Handy–Bessis bounds for the potential −0.5/r − 3r² + r⁴ (three dimensions, ℓ = 3)

A particle in three dimensions has H = ½p² + V(r), with V = −0.5/r − 3r² + r⁴ and ħ = m = 1. Its angular momentum is ℓ = 3. Bound the lowest level of this sector, E₀.

Bounds, including derived ones, are rounded outwards (lower ones down, upper ones up). Widths and widening factors come from the printed numbers.

The reduced radial function u obeys −0.5u″ + Uu = Eu, with U = 6r⁻² − 0.5r⁻¹ − 3r² + r⁴, and vanishes at the origin like r⁴. The lowest state has no node, so μₜ = ∫rᵗ Gu dr, with G = r⁴, are the moments of a positive measure. For a test function Gh, (H − E)Gh = GR with
  R = −0.5h″ − 4r⁻¹h′ + (r⁴ − 3r² − 0.5r⁻¹ − E)h.
At E = E₀, ∫GRu dr = 0. Taking h = rᵗ gives
  μₜ₊₄ − 3μₜ₊₂ − Eμₜ − 0.5μₜ₋₁ − 0.5t(t + 7)μₜ₋₂ = 0
With μ₀ = 1, in terms of E, μ₁, μ₋₁, μ₂ and μ₃,
  μ₄ = E + 0.5μ₋₁ + 3μ₂
  μ₅ = 0.5 + Eμ₁ + 4μ₋₁ + 3μ₃
  μ₆ = 9 + 3E + 0.5μ₁ + 1.5μ₋₁ + 9μ₂ + Eμ₂
  μ₇ = 1.5 + 15μ₁ + 3Eμ₁ + 12μ₋₁ + 0.5μ₂ + 9μ₃ + Eμ₃

Their Hankel matrix must be positive, also when weighted by r⁻¹. For instance,
  μ₂μ₄ − μ₃² = Eμ₂ + 3μ₂² + 0.5μ₂μ₋₁ − μ₃² ≥ 0
  μ₃μ₅ − μ₄² = −E² − 6Eμ₂ + 0.5μ₃ − Eμ₋₁ + Eμ₁μ₃ − 9μ₂² − 3μ₂μ₋₁ + 3μ₃² + 4μ₃μ₋₁ − 0.25μ₋₁² ≥ 0
Where that fails, some h has R > 0, which the integral above forbids at E₀. At E = 1.6,
  h = r² − 4.6r + 5.45
  h′ = 2r − 4.6
  h″ = 2
  R = r⁶ − 4.6r⁵ + 2.45r⁴ + 13.8r³ − 17.95r² + 6.86r − 15.42 + 15.675r⁻¹
R is positive for r > 0, with minimum 0.26 at r ≈ 1.36. As h > 0 too, the local energy E + R/h exceeds E, and E₀ > 1.6 (Barta).
At E = 6,
  h = r⁴ − 7r³ + 16r² − 11r − 2.07
  h′ = 4r³ − 21r² + 32r − 11
  h″ = 12r² − 42r + 32
  R = r⁸ − 7r⁷ + 13r⁶ + 10r⁵ − 56.07r⁴ + 74.5r³ − 108.29r² + 163r − 126.08 + 45.035r⁻¹
R is positive for r > 0, with minimum 0.011 at r ≈ 1.89. Here h changes sign at r ≈ 2.08. Kept only where h < 0, so that hR < 0, the test function is a trial state of energy below E, so E₀ < 6.
The table has the best bounds found as more moments are used, each with an exactly checked h. Diagonalization guides the search for E. The interval's width is relative to the first excitation energy in this sector, E₁ − E₀ ≈ 5.76.

moments up to | matrix size | E₀ | width | seconds
r⁴ | 3 | none | — | 0.03
r⁶ | 4 | ≥ 2.1 | — | 0.04
r⁸ | 5 | [2.6, 5.1] | 0.43 | 0.05
r¹⁰ | 6 | [3.11, 3.59] | 0.083 | 0.06
r¹² | 7 | [3.315, 3.44] | 0.022 | 0.07
r¹⁴ | 8 | [3.340, 3.367] | 0.0047 | 0.1
r¹⁶ | 9 | [3.3557, 3.3614] | 9.9×10⁻⁴ | 0.1
r²⁰ | 11 | [3.35734, 3.35765] | 5.4×10⁻⁵ | 0.1
r²⁴ | 13 | [3.3574040, 3.357419] | 2.6×10⁻⁶ | 0.2
r²⁸ | 15 | [3.35740648, 3.3574072] | 1.3×10⁻⁷ | 0.3

With moments up to r¹⁰: leaving out the matrix weighted by r⁻¹ widens the interval to [1.5, 10.1], by a factor of 18. Any positive factor may multiply both the measure and the test function, which changes the recursion. With moments up to r¹⁰, and factors scaled to the diagonalized state's size:

factor | E₀ | width
exp(−r) | [3.27, 3.73] | 0.080
exp(−3r) | [3.12, 3.49] | 0.064
exp(−8r) | [3.03, 4.9] | 0.32
exp(−0.4r²) | [3.308, 3.48] | 0.030
exp(−r²) | [3.332, 3.397] | 0.011
exp(−3r²) | [−21.9, 5.1] | 4.7

With the factor exp(−r²),
  R = −0.5h″ + (2r − 4r⁻¹)h′ + (r⁴ − 5r² + 9 − 0.5r⁻¹ − E)h
  μₜ₊₄ − 5μₜ₊₂ + [(2t + 9) − E]μₜ − 0.5μₜ₋₁ − 0.5t(t + 7)μₜ₋₂ = 0
At E = 3.32,
  h = r⁶ − 4r⁵ + 1.6r⁴ + 5r³ + 2r² − 4.6r + 12
  h′ = 6r⁵ − 20r⁴ + 6.4r³ + 15r² + 4r − 4.6
  h″ = 30r⁴ − 80r³ + 19.2r² + 30r + 4
  R = r¹⁰ − 4r⁹ − 3.4r⁸ + 25r⁷ + 11.68r⁶ − 92.82r⁵ − 13.112r⁴ + 200.6r³ − 78.34r² − 111.328r + 52.46 + 12.4r⁻¹
R is positive for r > 0, with minimum 0.041 at r ≈ 1.65. Also h > 0, so E₀ > 3.32.
At E = 3.41,
  h = r⁶ − 11r⁵ + 46r⁴ − 92r³ + 95.3r² − 53.5r + 7.8
  h′ = 6r⁵ − 55r⁴ + 184r³ − 276r² + 190.6r − 53.5
  h″ = 30r⁴ − 220r³ + 552r² − 552r + 190.6
  R = r¹⁰ − 11r⁹ + 41r⁸ − 37r⁷ − 117.11r⁶ + 234.51r⁵ + 122.94r⁴ − 491.78r³ − 91.073r² + 926.285r − 787.348 + 210.1r⁻¹
R is positive for r > 0, with minimum 0.025 at r ≈ 1.39. Here h changes sign at r ≈ 0.210 and 2.60, so E₀ < 3.41.

moments up to | E₀ with this factor | width | seconds
r⁴ | none | — | 0.02
r⁶ | [2.4, 3.9] | 0.26 | 0.04
r⁸ | [3.21, 3.58] | 0.064 | 0.04
r¹⁰ | [3.332, 3.397] | 0.011 | 0.05
r¹² | [3.348, 3.3600] | 0.0021 | 0.05
r¹⁴ | [3.35713, 3.3591] | 3.4×10⁻⁴ | 0.07
r¹⁶ | [3.35714, 3.357454] | 5.5×10⁻⁵ | 0.1
r²⁰ | [3.3574025, 3.3574098] | 1.3×10⁻⁶ | 0.1
r²⁴ | [3.35740653, 3.35740675] | 3.8×10⁻⁸ | 0.2

Let E* be the lowest level for ℓ = 4. With test functions r⁵ exp(−r²) h,
  R = −0.5h″ + (2r − 5r⁻¹)h′ + (r⁴ − 5r² + 11 − 0.5r⁻¹ − E)h
  μₜ₊₄ − 5μₜ₊₂ + [(2t + 11) − E]μₜ − 0.5μₜ₋₁ − 0.5t(t + 9)μₜ₋₂ = 0
  μ₄ = −11 + E + 0.5μ₋₁ + 5μ₂
  μ₅ = 0.5 − 13μ₁ + Eμ₁ + 5μ₋₁ + 5μ₃
  μ₆ = −44 + 5E + 0.5μ₁ + 2.5μ₋₁ + 10μ₂ + Eμ₂
At E = 5.3,
  h = r⁴ − 6.6r³ + 14.7r² − 13.3r + 5.92
  h′ = 4r³ − 19.8r² + 29.4r − 13.3
  h″ = 12r² − 39.6r + 29.4
  R = r⁸ − 6.6r⁷ + 9.7r⁶ + 19.7r⁵ − 53.88r⁴ − 11.22r³ + 90.29r² + 9.04r − 121.306 + 63.54r⁻¹
R is positive for r > 0, with minimum 0.013 at r ≈ 1.14. Also h > 0, so E* > 5.3.
At E = 5.8,
  h = r⁴ + 100r³ − 150r² − 160r − 100
  h′ = 4r³ + 300r² − 300r − 160
  h″ = 12r² + 600r − 300
  R = r⁸ + 100r⁷ − 155r⁶ − 660r⁵ + 663.2r⁴ + 1919.5r³ − 956r² − 2877r + 1210 + 850r⁻¹
R is positive for r > 0, with minimum 21 at r ≈ 1.93. Here h changes sign at r ≈ 2.32, so E* < 5.8.
Moments up to r²⁴ put E* in [5.38877455, 5.38877472], and E* − E₀ in [2.03136780, 2.03136819].